Cutting a 10-site piece of the triangular lattice into fragments: lower bounds in the Hubbard model

The sites, with one orbital each, lie on a triangular grid:

         1
   2   3   4
 5   6   7   8
   9  10

The 18 nearest-neighbour bonds are 2–3–4, 5–6–7–8, 9–10, 1–3, 1–4, 2–5, 2–6, 3–6, 3–7, 4–7, 4–8, 5–9, 6–9, 6–10 and 7–10. The Hamiltonian is H = −t Σ hᵢⱼ + U Σ nᵢ↑nᵢ↓, where hᵢⱼ = Σσ (c†ᵢσ cⱼσ + h.c.) hops along a bond. Here t = −1 and U = 4, so energies are in units of |t|.

We bound E₀, the lowest energy of this finite lattice model with five electrons, using interacting pieces of at most four sites.

Bounds are rounded outwards (lower ones down, upper ones up, after a tiny safety margin that can shift even round values), unless marked “about”. Gaps and percentages come from the printed numbers.

From above, the best determinant found, with Sᶻ = 5/2, gives −7.915 and a Lanczos vector of spin 3/2 over 5400 determinants gives E₀ ≤ −8.131, with a hopping energy of −8.53. For a lower bound, put xᵢ = nᵢ − 1 and qᵢ = xᵢ²/2. Since Σxᵢ = −5, the on-site terms equal 4Σqᵢ − 10, and any multiple μ(Σxᵢ + 5) can be subtracted. If H is cut into pieces, E₀ is at least the sum of their lowest eigenvalues, each taken over all electron numbers N and spins S (Anderson's bound).

Start with the bonds. Each term is shared equally among those of the 18 pieces that contain it. Here μ = −4.8, which leaves a constant of 14. Like pieces share a row.

piece | how many | N, S | energy ≥
h₁₃ + 2q₁ + 0.8q₃ + 2.4x₁ + 0.96x₃ | 2 | 1, 1/2 | −2.065
h₁₄ + 2q₁ + q₄ + 2.4x₁ + 1.2x₄ | 2 | 1, 1/2 | −2.110
h₂₃ + (4/3)q₂ + 0.8q₃ + 1.6x₂ + 0.96x₃ | 2 | 1, 1/2 | −1.764
h₂₅ + (4/3)(q₂ + q₅) + 1.6(x₂ + x₅) | 3 | 1, 1/2 | −1.934
h₂₆ + (4/3)q₂ + (2/3)q₆ + 1.6x₂ + 0.8x₆ | 4 | 1, 1/2 | −1.727
h₃₄ + 0.8q₃ + q₄ + 0.96x₃ + 1.2x₄ | 2 | 1, 1/2 | −1.633
h₃₆ + 0.8q₃ + (2/3)q₆ + 0.96x₃ + 0.8x₆ | 2 | 2, 0 | −1.672
h₃₇ + 0.8(q₃ + q₇) + 0.96(x₃ + x₇) | 1 | 2, 0 | −1.640

So E₀ ≥ 14 − 2×2.065 − 2×2.110 − 2×1.764 − 3×1.934 − 4×1.727 − 2×1.633 − 2×1.672 − 1.640 = −18.838. The pieces' ground states disagree: ⟨q₄⟩ is 0.167 in {1, 4} but 0.267 in {4, 7} (the symmetry-averaged trial state has 0.207). Moving a little of a term to the piece where it contributes the higher energy raises the sum.

The next table tunes the shares, then adds a free-electron piece that spans the whole graph (its minimum is −Σ|one-electron levels|), and then lets overlapping pieces trade terms Sᵢ·Sⱼ, xᵢxⱼ and longer hops that cancel in the sum. Each entry has its own tuned μ.

pieces | how many | sites in each | equal | tuned | free piece | trades | gap/hopping energy | seconds
bonds | 18 | 2 | −18.83 | −18.16 | −9.36 | −9.36 | 14% | 1.1
connected triples | 37 | 3 | −15.61 | −10.05 | −9.28 | −9.13 | 12% | 7.6
triangles | 9 | 3 | −10.30 | −10.11 | −9.28 | −9.28 | 13% | 1.4
connected sets of four | 68 | 4 | −14.35 | −9.29 | −9.07 | −8.93 | 9.4% | 36
fused triangles (joined in pairs where they share a bond) | 9 | 4 | −11.31 | −9.29 | −9.07 | −9.01 | 10% | 0.9

For the connected sets of four, the three steps remove 81%, 4% and 2% of the equal shares' gap. Without the free piece, the tuned bonds, connected triples and triangles do worse than simply dropping U, which gives about −9.52.

Here is a whole certificate on the fused triangles, with the shares from the column “free piece” rounded. Here μ = −3.24, which leaves a constant of 6.2. Copies are images under the symmetry (1↔8, 2↔10, 3↔7, 5↔9). A piece's slack is its mean in the symmetry-averaged trial state less its bound.

piece | copies | N, S | energy ≥ | slack
0.22h₁₃ + 0.3h₁₄ + 0.18h₃₄ + 0.05h₃₇ + 0.09h₄₇ + 4q₁ + 0.22q₃ + 1.13q₄ + 0.62q₇ + 2.28x₁ + 0.25x₃ + 0.66x₄ + 0.3x₇ | 2 | 2, 0 | −0.695 | 0.061
0.23(h₂₃ + h₂₅) + 0.25h₂₆ + 0.18h₃₆ + 0.16h₅₆ + 3.48q₂ + 1.34q₃ + 3.95q₅ + 0.99q₆ + 2.05x₂ + 0.65x₃ + 2.02x₅ + 0.5x₆ | 2 | 3, 1/2 | −0.707 | 0.161
0.02(h₂₃ + h₂₆) + 0.03(h₃₆ + h₃₇ + h₆₇) + 0.51q₂ + 0.14q₃ + 0.17q₆ + 0.15q₇ + 0.26x₂ + 0.09(x₃ + x₆) + 0.07x₇ | 2 | 3, 1/2 | −0.081 | 0.019
0.01(q₂ + q₅) + 0.04q₉ + 0.01(x₂ + x₅) + 0.02x₉ | 2 | 0, 0 or 1, 1/2 | −0.011 | 0.006
0.16(h₃₄ + h₄₇) + 0.26(h₃₆ + h₆₇) + 0.29h₃₇ + 1.53(q₃ + q₇) + 1.74q₄ + 1.68q₆ + 0.95(x₃ + x₇) + 0.89x₄ + 0.84x₆ | 1 | 3, 1/2 | −0.750 | 0.174
0.78(h₁₃ + h₇₈) + 0.7(h₁₄ + h₄₈) + 0.75(h₂₃ + h₇,₁₀) + 0.77(h₂₅ + h₉,₁₀) + 0.73(h₂₆ + h₆,₁₀) + 0.57(h₃₄ + h₄₇) + 0.5(h₃₆ + h₆₇) + 0.55h₃₇ + 0.84(h₅₆ + h₆₉) + h₅₉ + 0.96(x₁ + x₈) + 0.92(x₂ + x₁₀) + 0.93(x₃ + x₇) + 1.03x₄ + 1.19(x₅ + x₉) + 1.22x₆ | 1 | free | −11.573 | 0.311

So E₀ ≥ 6.2 − 2×0.695 − 2×0.707 − 2×0.081 − 2×0.011 − 0.750 − 11.573 = −9.111. The slacks of all copies add up to 0.979, which is this certificate's gap up to rounding, and 33% of that lies in the piece on {2, 3, 5, 6} and its image. The best entry in the table of all the cuts gives −8.93 ≤ E₀ ≤ −8.131.